Boundary terms in a cluster bound for the Hubbard model on a two-dimensional net with triangles, four-rings, hexagons and five sites per cell at n = 1

Spin-½ electrons move on an infinite two-dimensional lattice with sites A, B, C, D and E in each cell. Each cell's bonds, with the far end's cell offset in brackets, are of four types:
  α: A–C, A–E, B–C, B–E
  β: A–D, B–D
  γ: C–E
  δ: E–C(1,0), E–C(0,1)
Coordination numbers are 3 for A and B, 5 for C and E, and 2 for D.

  H = −Σ_bonds t T_ij + Σ_sites U d_i,

with T_ij = Σ_σ (c†_iσ c_jσ + h.c.), n_i = n_i↑ + n_i↓ and d_i = n_i↑ n_i↓. Here t = 1 and U = 5. There is n = 1 electron per site, and e is the ground-state energy per site.

Take the clusters I = A00 C00 D00 E00 and II = A00 C00 E00 C01, with sites numbered 1 to 4 in that order. Sites are named by position, so B10 is site B of cell (1,0). Which equalities between the means of equivalent operators raise their lower bound on e most, starting from equal weights?

Bounds are rounded outwards (lower ones down, upper ones up). Gaps and percentages come from the printed numbers.

Averaging a ground state over the lattice's symmetries keeps its energy and gives equivalent terms equal means. The equivalent sites are A ~ B and C ~ E. So if a cluster operator h has the same total coefficient, for each type of term, as one cell of H − μ Σ n_i, then 5e − 5μ = ⟨h⟩, which is at least the lowest level λ of h over all sectors of particle number and Sᶻ. Each bound has its own best μ, and a cluster's means refer to a mixture of the lowest states of h with the right density. Cluster I has the bonds α 12 14, β 13, γ 24. Cluster II has the bonds α 12 13, γ 23, δ 34. Equal weights on all their symmetric copies give
  h on I = −0.4(T_12 + T_14) − 2 T_13 − 0.2 T_24 + 2 d_1 + (5/7)(d_2 + d_4) + 5 d_3 − μ[0.4 n_1 + (1/7)(n_2 + n_4) + n_3],
  h on II = −1.6(T_12 + T_13) − 0.8 T_23 − 2 T_34 + 8 d_1 + (20/7)(d_2 + d_3 + d_4) − μ[1.6 n_1 + (4/7)(n_2 + n_3 + n_4)],
and, adding the two λ, e ≥ −1.5629 at μ ≈ 2.56. The largest sector has 36 states. Some of the means that should agree are (uncertified)
  d_1 in I 0.164, d_1 in II 0.099;
  d_2 in I 0.084, d_2 in II 0.080, d_3 in II 0.179, d_4 in II 0.219;
  T_12 in I 0.293, T_12 in II 1.487, T_13 in II 0.593;
  T_24 in I 1.477, T_23 in II 0.293;
  n_1 in I 1.011, n_1 in II 0.977;
  n_2 in I 0.982, n_2 in II 0.938, n_3 in II 0.996, n_4 in II 1.089.

Upper bounds come from trial states. Uncorrelated sites, filled at random so as to minimize just the on-site terms, have energy 0. A Hartree–Fock state in a doubled cell (local spins up to 0.44, hardly any net spin) gives e ≤ −0.5708. Separate strips holding 17/18 of the bonds, in matrix-product states of bond dimension 120, give e ≤ −0.6106. A gap is the distance from a lower bound to −0.6106, relative to the energy 0.6106 gained over the uncorrelated sites.

If operators F and G are equivalent in the lattice, a multiple of F − G may be added to h, and the best one forces ⟨F⟩ = ⟨G⟩. Below, operators are averaged over the permutations generated by (2 4) in I. We write S_i for the spin at i, X_ij = Σ_σ (c†_iσ c_jσ + h.c.) n_i,−σ and Y_ij = Σ_σ (c†_iσ c_jσ + h.c.)(n_i,−σ − n_j,−σ)². For the five types of operator whose means disagree most, among simple ones on up to three orbitals, imposing just the most violated relation gives
  n_1 T_24 in I − n_1 T_23 in II, with mean 1.377: e ≥ −1.5341;
  Y_24 in I − Y_23 in II, with mean 1.289: e ≥ −1.5341;
  n_3 T_12 in II − n_2 T_14 in I, with mean 1.259: e ≥ −1.4304;
  Y_12 in II − Y_12 in I, with mean 1.205: e ≥ −1.3774;
  T_12 in II − T_12 in I, with mean 1.194: e ≥ −1.4007.
Each step below makes such trials and keeps the best, reoptimizing all coefficients. An arrow is a translation, and ~ another symmetry.
step | F | G | their sites | ⟨F⟩, ⟨G⟩ before | both after | lower bound | its rise as a share of the starting gap
1 | Y_12 in II | Y_12 in I | A00 C00 → A00 C00 | 1.387, 0.182 | 0.586 | −1.3774 | 19%
2 | d_4 in II | d_2 in II | C01 → C00 | 0.217, 0.011 | 0.107 | −1.3447 | 3.4%
3 | n_2 T_13 in II | n_2 T_14 in I | C00 A00 E00 → C00 A00 E00 | 0.821, 0.424 | 0.756 | −1.3442 | 0.1%
4 | S_1·S_2 in I | S_1·S_2 in II | A00 C00 → A00 C00 | −0.132, −0.373 | −0.138 | −1.3327 | 1.2%
5 | X_23 in II | X_24 in I | C00 E00 → C00 E00 | 0.327, 0.089 | 0.312 | −1.3286 | 0.4%
6 | n_1 d_3 in II | n_1 d_2 in I | A00 E00 ~ A00 C00 | 0.164, 0.038 | 0.128 | −1.3131 | 1.6%
7 | n_2 d_1 in I | n_3 d_1 in II | C00 A00 ~ E00 A00 | 0.173, 0.027 | 0.081 | −1.2610 | 5.5%
8 | n_1 in II | n_1 in I | A00 → A00 | 1.013, 0.880 | 0.986 | −1.2476 | 1.4%
9 | n_3 T_12 in II | n_2 T_14 in I | E00 A00 C00 ~ C00 A00 E00 | 0.802, 0.636 | 0.763 | −1.2423 | 0.6%
10 | T_12 in II | T_12 in I | A00 C00 → A00 C00 | 0.849, 0.738 | 0.805 | −1.2386 | 0.4%
11 | n_1 n_2 n_3 in II | n_1 n_2 n_4 in I | A00 C00 E00 → A00 C00 E00 | 0.879, 0.683 | 0.865 | −1.2379 | 0.1%
12 | X_12 in I | X_13 in II | A00 C00 ~ A00 E00 | 0.422, 0.339 | 0.403 | −1.2316 | 0.7%
13 | n_2 in I | n_4 in II | C00 → C01 | 1.044, 0.962 | 1.008 | −1.2281 | 0.4%
14 | X_21 in II | X_21 in I | C00 A00 → C00 A00 | 0.508, 0.402 | 0.409 | −1.2248 | 0.3%
15 | n_2 n_4 in I | n_2 n_3 in II | C00 E00 → C00 E00 | 0.996, 0.948 | 0.973 | −1.2214 | 0.4%

At step 7 the largest mismatch, 0.179 between n_1 n_2 n_4 in I and n_1 n_2 n_3 in II, would have gained 0.0020, against 0.0521 for the one kept. Steps 1, 3, 4, 5, 6, 7, 9, 11, 12, 14 and 15 bring in operators that h did not contain. Rounded to three decimals, the final certificate, at μ = 2.342, adds to h
  0.439(Y_12 in II − Y_12 in I) + 1.898(d_4 in II − d_2 in II) + 0.525(n_2 T_13 in II − n_2 T_14 in I) − 0.056(S_1·S_2 in I − S_1·S_2 in II) + 0.236(X_23 in II − X_24 in I) + 1.622(n_1 d_3 in II − n_1 d_2 in I) + 6.045(n_2 d_1 in I − n_3 d_1 in II) + 1.945(n_1 in II − n_1 in I) + 0.317(n_3 T_12 in II − n_2 T_14 in I) + 0.603(T_12 in II − T_12 in I) + 0.807(n_1 n_2 n_3 in II − n_1 n_2 n_4 in I) + 0.945(X_12 in I − X_13 in II) + 0.496(n_2 in I − n_4 in II) + 0.256(X_21 in II − X_21 in I) + 0.711(n_2 n_4 in I − n_2 n_3 in II).
With 0, 1, 2, … electrons the lowest levels are about 0.00, −4.76, −8.31, −8.389, −8.390, −8.391, −8.29, −4.68, 2.87 on I; 0.00, −4.49, −8.19, −9.428, −9.427, −9.428, −7.97, −5.48, −1.29 on II. The proved minima give e ≥ [−8.3907 − 9.4276 + 2.342 × 5]/5 ≥ −1.2217. A separate certificate, not shown, has less rounded coefficients, and its own minima over all particle numbers give −1.2214.

Optimizing the weights of H's terms imposes 11 relations and gives −1.1971. Whole families, with P_ij = c†_i↑ c†_i↓ c_j↓ c_j↑ + h.c., S_ij = ½ c†_i σ c_j + h.c. (σ being the Pauli matrices) and R_kij = c†_k↑ c†_k↓ (c_i↓ c_j↑ + c_j↓ c_i↑) + h.c., add to that:
family | more relations | lower bound | share of that gap closed
+ S_k·S_ij | 3 | −1.1858 | 1.9%
+ S_i·S_j | 3 | −1.1953 | 0.3%
+ n_i n_j | 3 | −1.1953 | 0.3%
+ n_k S_i·S_j | 3 | −1.1954 | 0.3%
+ Y_ij | 3 | −1.1956 | 0.3%
+ n_i d_j | 7 | −1.1959 | 0.2%
+ X_ij | 7 | −1.1961 | 0.2%
+ n_k T_ij | 3 | −1.1963 | 0.1%
+ R_kij | 3 | −1.1964 | 0.1%
+ P_ij | 3 | −1.1965 | 0.1%
+ d_k S_i·S_j | 3 | −1.1965 | 0.1%
+ d_k T_ij | 3 | −1.1968 | 0.1%
+ the families on up to two orbitals together | 29 | −1.1877 | 1.6%
+ the families on up to three orbitals together | 48 | −1.1756 | 3.7%
The first eight families' largest mismatches at the optimized weights are S_1·S_23 in II −0.128 against S_1·S_24 in I −0.269; S_2·S_4 in I 0.063 against S_2·S_3 in II −0.022; n_2 n_3 in II 0.998 against n_2 n_4 in I 0.899; n_1 S_2·S_4 in I 0.068 against n_1 S_2·S_3 in II −0.007; Y_12 in II 0.711 against Y_13 in II 0.591; n_3 d_2 in II 0.140 against n_2 d_4 in I 0.090; X_24 in I 0.282 against X_32 in II 0.244; n_1 T_24 in I 0.294 against n_1 T_23 in II 0.263.
The families d_i d_j and n_k n_i n_j, with four relations in all, gain next to nothing alone and have no row. The last row took 0.7 s from a warm start, and the 15 chosen relations reach 88% of its gain over their starting point.

The gap 0.5650 of the best bound splits among the terms of H by the difference of their uncertified means:
term | coefficient per site | mean in the bound | in the best trial state | part of the gap
d_i on A and B | 2 | 0.1279 | 0.0697 | −0.116
d_i on C and E | 2 | 0.1535 | 0.1091 | −0.089
d_i on D | 1 | 0.1093 | 0.0820 | −0.027
T_ij on α bonds | −0.8 | 0.8466 | 0.4816 | 0.292
T_ij on β bonds | −0.4 | 1.2093 | 0.7908 | 0.167
T_ij on γ bonds | −0.2 | 0.4308 | 0.5562 | −0.025
T_ij on δ bonds | −0.4 | 1.5014 | 0.5934 | 0.363

Result: −1.1756 ≤ e ≤ −0.6106, a gap of 93%. The lower bound comes from adding the families on up to three orbitals together, by a separate certificate that is not shown. The best mean-field energy found, −0.5708, is too high by 0.0398 to 0.6048.